A lower bound from overlapping impurity models for a C₁₃H₁₃ radical with one hexagon in the Hubbard model

The molecule is C₁₃H₁₃, with the SMILES [CH2]C(=C)C(=CC=C)c1ccccc1. Its 13 carbons, numbered in that order, have one π orbital each, and the 13 bonds are 1–2–3, 4–5–6–7, 8–9–10–11–12–13, 2–4, 4–8 and 8–13. The Hamiltonian is H = −t Σ hᵢⱼ + U Σ nᵢ↑nᵢ↓, where hᵢⱼ = Σσ (c†ᵢσ cⱼσ + h.c.) hops along a bond. Here t = 1 and U = 1, so energies are in units of t.

We bound E₀, the lowest energy of this finite lattice model with 13 π electrons, by writing H as small impurity models plus free electrons.

Bounds are rounded outwards (lower ones down, upper ones up). Gaps and their percentages come from the printed numbers.

The Hückel levels are ±2.281, ±1.835, ±1.414, ±1.116, ±1, ±0.428 and 0, so 13 free electrons leave an open shell, with one in the orbital at 0. The best determinant found gives −13.042 and a matrix-product state of bond dimension 320 gives E₀ ≤ −13.268. The difference, 0.226, serves as the correlation energy.

Let P be the spin-summed density matrix of free electrons at a temperature τ. For τ = 0.3, the best of seven tried for single atoms, the chemical potential is 0.00 and the occupations, each rounded from its full value, are over 1.99 (×2), 1.98, 1.95, 1.93, 1.61, 1.00, 0.39, 0.07, 0.05, 0.02 and under 0.01 (×2). In P, atom i is tied to just one other orbital, its bath fᵢ ∝ Σ Pᵢⱼcⱼ over j ≠ i. Since n↑n↓ = 0.5(n − 1)² + 0.5(n − 1), we take from H, for each atom, the two-orbital piece 0.5(nᵢ − 1)² − vΣσ(c†ᵢσfᵢσ + h.c.), with fᵢ normalized. What remains has no interaction, and the lowest energies of all the parts add up to a lower bound, although the fᵢ overlap. A piece's lowest energy is 0.25 − √(0.0625 + 4v²). Below, fᵢ is row i of 100P, rounded and without its smallest entries, for the first of the equivalent atoms; v is tuned; and the slack is the piece's mean in the symmetry-averaged trial state less its bound.

atoms | fᵢ ∝ | v | energy ≥ | slack
1, 3 | 63c₂ − 14c₅ − 8c₈ + 7c₇ | 0.12 | −0.0966 | 0.076
2 | 63c₁ + 63c₃ + 41c₄ − 7c₆ − 6c₉ − 6c₁₃ + 4c₁₁ | 0.8 | −1.3695 | 0.021
4 | 61c₅ + 45c₈ + 41c₂ − 20c₇ − 6c₁₀ − 6c₁₂ | 0.32 | −0.4371 | 0.038
5 | 61c₄ + 56c₆ − 14c₁ − 14c₃ − 12c₉ − 12c₁₃ + 8c₁₁ | 0.28 | −0.3633 | 0.038
6 | 76c₇ + 56c₅ − 8c₈ − 7c₂ | 0.49 | −0.7614 | 0.019
7 | 76c₆ − 20c₄ + 7c₁ + 7c₃ + 6c₉ + 6c₁₃ − 4c₁₁ | 0.23 | −0.2736 | 0.031
8 | 57c₉ + 57c₁₃ + 45c₄ − 24c₁₁ − 8c₁ − 8c₃ − 8c₆ | 0.5 | −0.7808 | 0.019
9, 13 | 66c₁₀ + 57c₈ − 27c₁₂ − 12c₅ − 6c₂ + 6c₇ | 0.39 | −0.5691 | 0.021
10, 12 | 66c₉ + 63c₁₁ − 27c₁₃ − 6c₄ | 0.63 | −1.0346 | 0.010
11 | 63c₁₀ + 63c₁₂ − 24c₈ + 8c₅ + 4c₂ − 4c₇ | 0.32 | −0.4371 | 0.027

The 13 pieces add up to at least −7.8234. H's one-body matrix less theirs has eigenvalues e = ±1.341, ±0.846, ±0.527, ±0.263, ±0.007, ±0.003 and 0, and the remainder is Σ e(n − 1) over those orbitals. With 13 electrons Σ e(n − 1) is at least −5.974, so E₀ ≥ −5.974 − 7.8234 = −13.7974. The 13 pieces' slacks add up to 0.407, which is 77% of the 0.5294 between this and the upper bound.

With P unrounded, τ sets how far the baths reach. A piece can also be a bond with its baths (orthogonalized to it and each other), any one-body terms and tuned shares of U. Each bound is found and verified in about 0.2 s for atoms and 0.8 s for bonds, and gaps are shares of the correlation energy.

τ | neighbours' share of Σ Pᵢⱼ², i ≠ j | E₀ ≥ from 13 atoms | gap | E₀ ≥ from 13 bonds | gap
0.1 | 87% | −13.807 | 238% | −13.374 | 47%
0.2 | 90% | −13.758 | 217% | −13.388 | 53%
0.3 | 93% | −13.754 | 215% | −13.403 | 60%
0.5 | 96% | −13.865 | 264% | −13.416 | 65%
0.7 | 98% | −13.999 | 323% | −13.434 | 73%
1 | 99% | −14.128 | 381% | −13.468 | 88%
2 | 99.9% | −14.268 | 442% | −13.522 | 112%

At τ = 0.1, the 16 connected triples with their baths (up to six orbitals, 32 s) give E₀ ≥ −13.295, a gap of 12%. Without baths, the bounds and gaps are −16.150 (1275%) for atoms, −15.248 (876%) for bonds, −14.206 (415%) for triples and −13.624 (158%) for connected sets of four. At best, −13.295 ≤ E₀ ≤ −13.268. At other U, the best of those temperatures give:

U | best determinant | E₀ ≤ | τ | E₀ ≥ from atoms | gap | τ | E₀ ≥ from bonds | gap
0.5 | −14.590 | −14.647 | 0.1 | −14.844 | 346% | 0.1 | −14.682 | 61%
2 | −10.052 | −10.871 | 0.5 | −11.943 | 131% | 0.7 | −11.173 | 37%
4 | −6.037 | −7.444 | 1 | −9.203 | 125% | 1 | −7.932 | 35%
8 | −3.188 | −4.218 | 2 | −5.885 | 162% | 2 | −4.660 | 43%